Does a stack of three dielectric layers reflect at every angle up to 45°?

An infinite stack of period 1 has thicknesses d = 0.2, 0.4 and 0.4 and permittivities ε = 16, 10 and 4. Let ν be the period over the vacuum wavelength, and λ = (2πν)². Light that has angle θ in vacuum obeys −(p u′)′ = λ w u, with p = 1 and w = ε − sin²θ for TE waves, or p = 1/ε and w = 1 − sin²θ/ε for TM waves. The first gap runs from ν₁ to ν₂. Is any frequency in it for both polarizations and all θ ≤ 45°?

Bounds are rounded outwards (lower ones down, upper ones up). Percentages come from the printed numbers.

As θ grows w falls, so by min–max every edge rises, and only ν₂ at 0° and ν₁ at 45° matter. At 0° the two polarizations have the same bands, so start there with TE. The edges are the two lowest antiperiodic eigenvalues λⱼ = 1/xⱼ, and by Hadamard's theorem the period's transfer matrix has (2 + tr T)/4 = Π(1 − λxⱼ). A layer with r = d/p, m = wd and φ² = λrm multiplies (u, pu′) by [[cos φ, r sin φ/φ], [−λm sin φ/φ, cos φ]]. The running product T is a power series with exact rational coefficients, shown here cut short and rounded:

through layer | r | m | T₁₁ | T₁₂ | T₂₁ | T₂₂
1 | 0.2 | 3.2 | 1 − 0.32λ + 0.017067λ² | 0.2 − 0.021333λ | −3.2λ + 0.34133λ² | 1 − 0.32λ + 0.017067λ²
2 | 0.4 | 4 | 1 − 2.4λ + 0.8576λ² | 0.6 − 0.416λ | −7.2λ + 5.248λ² | 1 − 1.92λ + 0.6784λ²
3 | 0.4 | 1.6 | 1 − 5.6λ + 4.0491λ² | 1 − 1.4187λ | −8.8λ + 11.563λ² | 1 − 3.2λ + 2.0779λ²

The full, unrounded product has
(2 + tr T)/4 ≈ 1 − 2.2 λ + 1.531733 λ² − 0.4205340 λ³ + 0.06167809 λ⁴ − 0.005625592 λ⁵ + …

The xⱼ are the Green's operator's eigenvalues, all positive, and Newton's identities give its traces sₙ = Σ xⱼⁿ:
s₁ = Σr Σm/4 = 1×8.8/4 = 2.2
s₂ ≈ 2.2 s₁ − 1.531733 × 2 ≈ 1.776534
s₃ ≈ 2.2 s₂ − 1.531733 s₁ + 0.4205340 × 3 ≈ 1.800164
s₄ ≈ 2.2 s₃ − 1.531733 s₂ + 0.4205340 s₁ − 0.06167809 × 4 ≈ 1.917647
s₅ ≈ 2.2 s₄ − 1.531733 s₃ + 0.4205340 s₂ − 0.06167809 s₁ + 0.005625592 × 5 ≈ 2.100982

Since x₁ ≤ s₁, ν₁ ≥ 0.107 (Lyapunov, Krein). The ratio sₙ/sₙ₋₁ bounds x₁ from below, being a weighted mean of the xⱼ. Likewise the roots of (s₃ − xs₂)(s₅ − xs₄) = (s₄ − xs₃)² are Ritz values, and bound x₁ and x₂ from below. From these s₂ to s₅, x² − 1.68730x + 0.630314 ≈ 0, so x₁ ≥ 1.1290 and x₂ ≥ 0.558. Each leaves less of s₅ for the other: x₁⁵ + x₂⁵ ≤ s₅, with x₂ ≤ x₁, gives x₁ ≤ 1.1541 and x₂ ≤ 0.768. The exact traces confirm all four. Without rounding, in terms of ν = 1/(2π√x), and ending at other traces, against a true gap of about 0.046105 (uncertified, from the roots of 2 + tr T):

last trace | ν₁ | ν₂ | share of the gap proved
1 | ≥ 0.107 | ≥ 0.151 | none
2 | [0.137, 0.178] | ≥ 0.163 | none
3 | [0.144, 0.159] | ≥ 0.166 | 15.2%
4 | [0.1467, 0.1534] | [0.170, 0.364] | 36.0%
5 | [0.1481, 0.1498] | [0.181, 0.214] | 67.7%
6 | [0.14866, 0.14884] | [0.1917, 0.1971] | 93.0%
7 | [0.148726, 0.148740] | [0.19436, 0.19514] | 98.9%
8 | [0.1487309, 0.1487321] | [0.19477, 0.19488] | 99.9%
9 | [0.1487313, 0.1487315] | [0.194827, 0.194843] | 99.98%

For TM at 45°:

through layer | r | m | T₁₁ | T₁₂ | T₂₁ | T₂₂
1 | 3.2 | 0.19375 | 1 − 0.31λ + 0.016017λ² | 3.2 − 0.33067λ | −0.19375λ + 0.020021λ² | 1 − 0.31λ + 0.016017λ²
2 | 4 | 0.38 | 1 − 1.845λ + 0.6243λ² | 7.2 − 5.016λ | −0.57375λ + 0.38134λ² | 1 − 2.286λ + 0.78159λ²
3 | 1.6 | 0.35 | 1 − 3.043λ + 1.8498λ² | 8.8 − 10.839λ | −0.92375λ + 1.2204λ² | 1 − 5.086λ + 3.4255λ²

The full, unrounded product has
(2 + tr T)/4 ≈ 1 − 2.03225 λ + 1.318831 λ² − 0.3380608 λ³ + 0.04630382 λ⁴ − 0.003944188 λ⁵ + …

s₁ = Σr Σm/4 = 8.8×0.92375/4 = 2.03225
s₂ ≈ 2.03225 s₁ − 1.318831 × 2 ≈ 1.492378
s₃ ≈ 2.03225 s₂ − 1.318831 s₁ + 0.3380608 × 3 ≈ 1.366873
s₄ ≈ 2.03225 s₃ − 1.318831 s₂ + 0.3380608 s₁ − 0.04630382 × 4 ≈ 1.311442
s₅ ≈ 2.03225 s₄ − 1.318831 s₃ + 0.3380608 s₂ − 0.04630382 s₁ + 0.003944188 × 5 ≈ 1.292638

From these s₂ to s₅, x² − 1.53706x + 0.529036 ≈ 0, so x₁ ≥ 1.0167 and x₂ ≥ 0.520. Then x₁ ≤ 1.0465 and x₂ ≤ 0.730. The exact traces confirm all four. Without rounding, in terms of ν = 1/(2π√x), and ending at other traces, against a true gap of about 0.043347:

last trace | ν₁ | ν₂ | share of the gap proved
1 | ≥ 0.111 | ≥ 0.157 | none
2 | [0.143, 0.186] | ≥ 0.171 | none
3 | [0.151, 0.167] | ≥ 0.173 | 13.8%
4 | [0.1538, 0.1617] | [0.176, 0.391] | 33.0%
5 | [0.1555, 0.1579] | [0.186, 0.221] | 64.8%
6 | [0.15631, 0.15657] | [0.1964, 0.2024] | 91.9%
7 | [0.156407, 0.156429] | [0.19926, 0.20010] | 98.8%
8 | [0.1564151, 0.1564170] | [0.19969, 0.19981] | 99.8%
9 | [0.1564157, 0.1564160] | [0.199753, 0.199769] | 99.98%

So ν₁ at 45° lies in [0.1564157, 0.1564160] for TM, and nine traces likewise put it in [0.15210, 0.15211] for TE, against [0.194827, 0.194843] for ν₂ at 0°. Hence 0.1564160 < ν < 0.194827 is in the gap throughout, which is 83% of the gap proved at 0°.